Eight neutrons in the 0i13/2 shell with pairing and a quadrupole force: bounds on the lowest I = 20 level

Eight neutrons occupy one j = 13/2 orbit, a finite basis of 14 states, as in the simplest model of ¹⁹⁰Pb on a ¹⁸²Pb core. In MeV,
H = −2 n₀ − 0.82 n₂ − 0.44 n₄ + 0.02 n₆ + 0.41 n₈ + 0.48 n₁₀ − 0.05 n₁₂,
where n_J counts the pairs of angular momentum J = 0, 2, …, 12. The pair energies are those of a quadrupole–quadrupole attraction, rounded, with a further 1 MeV of attraction for J = 0. Bound E, the lowest of the two levels with total spin I = 20.

Bounds are rounded outwards (lower ones down, upper ones up), and the certificate's collected terms down. Gaps and percentages come from the printed numbers.

⟨H⟩ depends only on the mean n_J ≥ 0, so minimizing it under any conditions that every state obeys bounds E from below. There are 8·7/2 = 28 pairs, so E ≥ 28·(−2) = −56. Written as a sum over pairs, I² fixes X = 6 n₂ + 20 n₄ + 42 n₆ + 72 n₈ + 110 n₁₀ + 156 n₁₂ at I(I + 1) + 8·6·j(j + 1) = 420 + 2340 = 2760. These sum rules give −21.50, at n₀ = 134/13 and n₁₂ = 230/13.

The square of the rank-k multipole operator (k = 2, …, 13) can't be negative. Recoupled into pairs, it is G_k = 8 + 2 Σ R_k(J) n_J ≥ 0, with R_k(J) = −14{13/2 13/2 J; 13/2 13/2 k} (a 6j symbol). The six holes form pairs too. In a channel of w = 2J + 1 states, reordering the operators counts h_J = n_J + w(1 − 2·8/14) ≥ 0 of them, so n₀ ≥ 1/7, n₂ ≥ 5/7, n₄ ≥ 9/7, n₆ ≥ 13/7, n₈ ≥ 17/7, n₁₀ ≥ 3 and n₁₂ ≥ 25/7. With v particles unpaired (the seniority), the quasi-spin Casimir gives n₀ = (8 − v)(8 − v)/28. The levels divide into 1 with v = 4 and 1 with v = 6, so n₀ ≤ 4/7.

Of these 20 inequalities the minimum violates twelve. Each step imposes the violated one that raises the bound most. Only the closest runners-up are named, and bounds come from the unrounded minima.
1. G₃ = 8 − (48620 n₀ + 31603 n₂ + 2105 n₄ − 19994 n₆ − 16654 n₈ + 10725 n₁₀ + 17303 n₁₂)/24310 is −25.2 there. Imposing G₃ ≥ 0 gives E ≥ −6.28, at n₀ ≈ 2.87, n₆ ≈ 10.18 and n₁₂ ≈ 14.95. In its place, G₁₃ (which was −13) would give −8.56, G₅ (which was −27) would give −8.65 and n₀ ≤ 4/7 would give −10.32.
2. Imposing n₁₀ ≥ 3 gives E ≥ −4.15, at n₀ ≈ 2.56, n₆ ≈ 9.39, n₁₀ = 3 and n₁₂ ≈ 13.05. In its place, n₀ ≤ 4/7 would give −4.64, G₅ (which was −9.4) would give −4.71 and G₄ (which was −8.5) would give −4.78.
3. G₇ = 8 − (1385670 n₀ − 330429 n₂ − 177745 n₄ + 409149 n₆ − 465201 n₈ + 488675 n₁₀ + 155727 n₁₂)/692835 is −7.71 there. Imposing G₇ ≥ 0 gives E ≥ −2.72, at n₀ ≈ 0.557, n₄ ≈ 5.62, n₆ ≈ 5.42, n₁₀ = 3 and n₁₂ ≈ 13.40. In its place, n₀ ≤ 4/7 would give −2.73.
4. G₄ = 8 + (7956 n₀ + 3519 n₂ − 2263 n₄ − 3006 n₆ + 1494 n₈ + 2349 n₁₀ − 3861 n₁₂)/3978 is −9.41 there. Imposing G₄ ≥ 0 gives E ≥ −2.48, at n₀ ≈ 2.21, n₄ ≈ 2.01, n₆ ≈ 4.05, n₈ ≈ 4.65, n₁₀ = 3 and n₁₂ ≈ 12.08. In its place, n₂ ≥ 5/7 would give −2.49.
5. Imposing n₀ ≤ 4/7 gives E ≥ −0.85, at n₀ = 4/7, n₂ ≈ 3.05, n₆ ≈ 4.75, n₈ ≈ 4.55, n₁₀ = 3 and n₁₂ ≈ 12.08. In its place, G₅ (which was −5.5) would give −0.95.
6. G₅ = 8 − (184756 n₀ + 39083 n₂ − 81415 n₄ − 2886 n₆ + 64614 n₈ − 60159 n₁₀ + 73931 n₁₂)/92378 is −5.18 there. Imposing G₅ ≥ 0 gives E ≥ −0.32, at n₀ = 4/7, n₂ ≈ 0.677, n₄ ≈ 5.33, n₈ ≈ 6.27, n₁₀ ≈ 3.62 and n₁₂ ≈ 11.54. In its place, n₄ ≥ 9/7 would give −0.77.
7. Imposing n₆ ≥ 13/7 gives E ≥ −0.20, at n₀ = 4/7, n₂ ≈ 1.162, n₄ ≈ 3.802, n₆ = 13/7, n₈ ≈ 4.986, n₁₀ ≈ 4.282 and n₁₂ ≈ 11.340. In its place, G₆ (which was −2.0) would give −0.23.
Now all 20 hold, and n₁₀ ≥ 3 and G₇ are no longer tight. For a certificate, subtract the conditions with rounded multipliers, collect terms, and give all 28 pairs the lowest coefficient:
H ≥ H − 0.4648 G₃ − 0.3465 G₄ − 0.942 (4/7 − n₀) − 0.1593 G₅ − 0.06166 h₆ − 0.007997 (X − 2760)
≥ 13.8831 − 0.5028 n₀ − 0.5029 n₂ − 0.5030 n₄ − 0.5030 n₆ − 0.5030 n₈ − 0.5030 n₁₀ − 0.5030 n₁₂
≥ 13.8831 − 28·0.5030 ≥ −0.21. The unrounded certificate, which isn't printed, proves the stronger −0.20.
Leaving out one group at a time, the linear program falls to −4.24 without the odd-rank G_k, to −1.87 without the even-rank G_k, to −0.62 without seniority and to −0.23 without the hole pairs.

Trial states in this sector bound E from above. The one of seniority 4, with n_J ≈ 0.57, 1.25, 1.97, 3.04, 4.74, 6.91, 9.51, gives E ≤ 1.81. One of greatest G₂, with n_J ≈ 0.48, 1.07, 2.44, 3.15, 4.51, 6.56, 9.78, gives E ≤ 1.66. The best I = 20 vector in 5 determinants (8 ms), with n_J ≈ 0.52, 1.12, 2.32, 3.13, 4.55, 6.62, 9.74, gives E ≤ 1.64. The best vector's excess of 1.85 MeV over −0.21 comes from the certificate's terms (multiplier times value in the unrounded state), led by 0.3465·2.51 for G₄ (47%), 0.4648·1.14 for G₃ (29%), 0.1593·1.95 for G₅ (17%), 0.06166·1.27 for h₆ (4%) and 0.942·0.0505 for (4/7 − n₀) (3%).

For O of the form a†a†a† (T1) or a†a†a (T2), the three-body terms of O†O + OO† ≥ 0 cancel, which leaves 34 matrix conditions on the n_J, of size ≤ 7. Step 7 violates 17, above all T2 at rank 7/2. That one implies 3 n₀ + 11 n₂ + 27 n₄ + 21 n₆ + 7 n₈ + 119 n₁₀ − 91 n₁₂ ≥ 0, where step 7 has −331, and this cut alone gives 0.39. With all 34, a minimum (uncertified) has n_J ≈ 0.57, 0.93, 2.67, 3.15, 4.34, 6.39, 9.96.
conditions | E ≥ | gap | time
sum rules | −21.50 | 933% | <1 ms
linear program | −0.20 | 74% | 2 ms
+ T1 | −0.08 | 69% | 20 ms
+ T2 | 1.33 | 13% | 70 ms
Gaps to the upper bound are shares of the 2.48 MeV spread of the pair energies. So 1.33 ≤ E ≤ 1.64 MeV, with the lower bound from the T2 row, whose own certificate isn't printed.

Adding ⟨H⟩ ≤ 1.64 and extremizing each n_J encloses its mean in the true lowest state.
J | linear program | + T1, T2
0 | 0.14 to 0.58 | 0.26 to 0.58
2 | 0.71 to 2.69 | 0.71 to 1.56
4 | 1.28 to 4.72 | 1.84 to 3.03
6 | 1.85 to 5.70 | 2.92 to 3.77
8 | 2.42 to 6.77 | 4.15 to 4.90
10 | 4.05 to 8.35 | 6.22 to 6.87
12 | 9.23 to 11.38 | 9.63 to 9.98
An average state has n₁₂ = 100/13, so the lowest one has at least 1.2 times as many J = 12 pairs.